Is there a gap in a qutrit chain with the moves 01 ↔ 10 and 11 ↔ 20?

Each site of an infinite chain has the states |0⟩, |1⟩, |2⟩, and H = Σhᵢ, where hᵢ acts on 2 consecutive sites as P₁ + P₂ + P₃, with orthogonal projectors on
P₁: 2|01⟩ − 3|10⟩
P₂: |11⟩ − 2|20⟩
P₃: the span of |02⟩, |12⟩, |22⟩
Bound Δ, the infimum of the positive spectrum over all finite defects and domain walls between zero-energy states.

All bounds are rounded outwards (lower ones down, upper ones up). The percentage width comes from the printed bounds, as does the percentage after “at least”, which is rounded down.

The moves conserve the count N(1) + 2N(2). Up to period 3, the repeating pattern on which no term acts is 0.

Upper bounds. H maps a finite defect in such patterns only to other shapes and positions of it, and any positive level among these is at least Δ (z is the Bloch phase per step, tried at ±1). A search of hundreds of defects for low levels gave this example:
- …000 1 000… only hops, in steps of 1. On it 13H = 13 − 6z − 6z⁻¹. At z = 1 this is 1/13.

On 3 sites, h₁+h₂ splits the strings on which it acts into connected classes:
001 010 100: [[4,−6,0], [−6,13,−6], [0,−6,9]]/13, eigenvalues 0, 7/13, 19/13
002 (and 4 more with this spectrum): 1
011 020 101 110 200: [[33,−26,−30,0,0], [−26,117,0,0,0], [−30,0,65,−30,0], [0,0,−30,58,−26], [0,0,0,−26,52]]/65, characteristic polynomial (x − 1)(4225x⁴ − 16900x³ + 20225x² − 6650x + 324), eigenvalues 0.0587, 0.428, 1, 1.57, …
012 102 (and 1 more with this spectrum): [[17,−6], [−6,22]]/13, eigenvalues 1, 2
022 (and 2 more with this spectrum): 2
111 120 201 210: [[26,−26,−26,0], [−26,117,0,0], [−26,0,72,−30], [0,0,−30,45]]/65, characteristic polynomial 325x⁴ − 1300x³ + 1597x² − 594x + 36, eigenvalues 0.0747, 0.520, 1.48, 1.93
211 220: [[1,−2], [−2,9]]/5, characteristic polynomial 5x² − 10x + 1, eigenvalues (5 − 2√5)/5, (5 + 2√5)/5

A short certificate, checked exactly, is M = 0.15{h₁,h₂} + 0.85{h₂,h₃} + {h₁,h₃} + ΣᵢΣ_P aᵢ(P) Pᵢ ≥ 0, where h = ΣP:
projector | a₁, a₂, a₃ | 1 − Σa
P₁ | 0.1, 0.47, 0.37 | 0.06
P₂ | 0.05, −0.15, 1.04 | 0.06
P₃ | 0.09, 0.84, 0.01 | 0.06
The anticommutators have total weight 1 at each distance up to 2, as in H², and farther terms commute and have products ≥ 0. So the translates of M add up to at most H² − 0.06H, and Δ ≥ 0.06.

Lower bounds. Let εₘ be the least nonzero level of m consecutive terms with open ends. Terms more than 1 apart commute, so their products are ≥ 0, and ‖h‖ ≤ 1. Squaring the block and adding its translates, as Knabe did, then gives Δ ≥ (mεₘ − 1)/(m − 1), which no length below makes positive. More flexibly, a semidefinite program makes Σᵢⱼhᵢhⱼ/(m − |i − j|) − γΣhᵢ/m + Y⊗1 − 1⊗Y ≥ 0 on the block, where Y acts on the excited states of m − 1 terms, within each class of strings that they connect. Over all translates Y cancels and only distant products are missing, so H² ≥ γH and Δ ≥ γ.
m | largest matrix | εₘ ≥ | in the class of | unknowns in Y | γ | seconds
2 | 5 | 0.0586 | 011 | 5 | fails (≈ −0.39) | 0.03
3 | 12 | 0.0607 | 0011 | 45 | 0.0769230 | 0.1
4 | 30 | 0.0576 | 00011 | – | not run | 0.05
5 | 76 | 0.0551 | 000011 | – | not run | 0.1
6 | 196 | 0.0536 | 0000011 | – | not run | 0.3

What mattered at m = 3. Each version of that inequality is limited by a worst block state (uncertified), whose products at distance 0, 1, … add up to about the best γ, in units of its energy. With Y = 0 it has 12, 50, 38% of its energy on successive terms, whereas Y forces equal shares.
version | % of its energy in the leading parts of h | products by distance | γ
Y = 0 | P₂: 48, P₃: 44, P₁: 8 | 1.000, −1.409, 0.001 | none
no products beyond distance 1 | P₁: 100 | 1.0000, −0.9231 | 0.0769230
full | P₁: 100 | 1.0000, −0.9231, ≈0 | 0.0769230

So 0.0769230 ≤ Δ ≤ 1/13, a width of under 0.001% of the upper bound. The level ε₆ ≤ 0.0537, with 1, 2, 5, 15, 44, 33% of its energy on successive terms, lies at least 30% below Δ: the ends put it inside the bulk gap.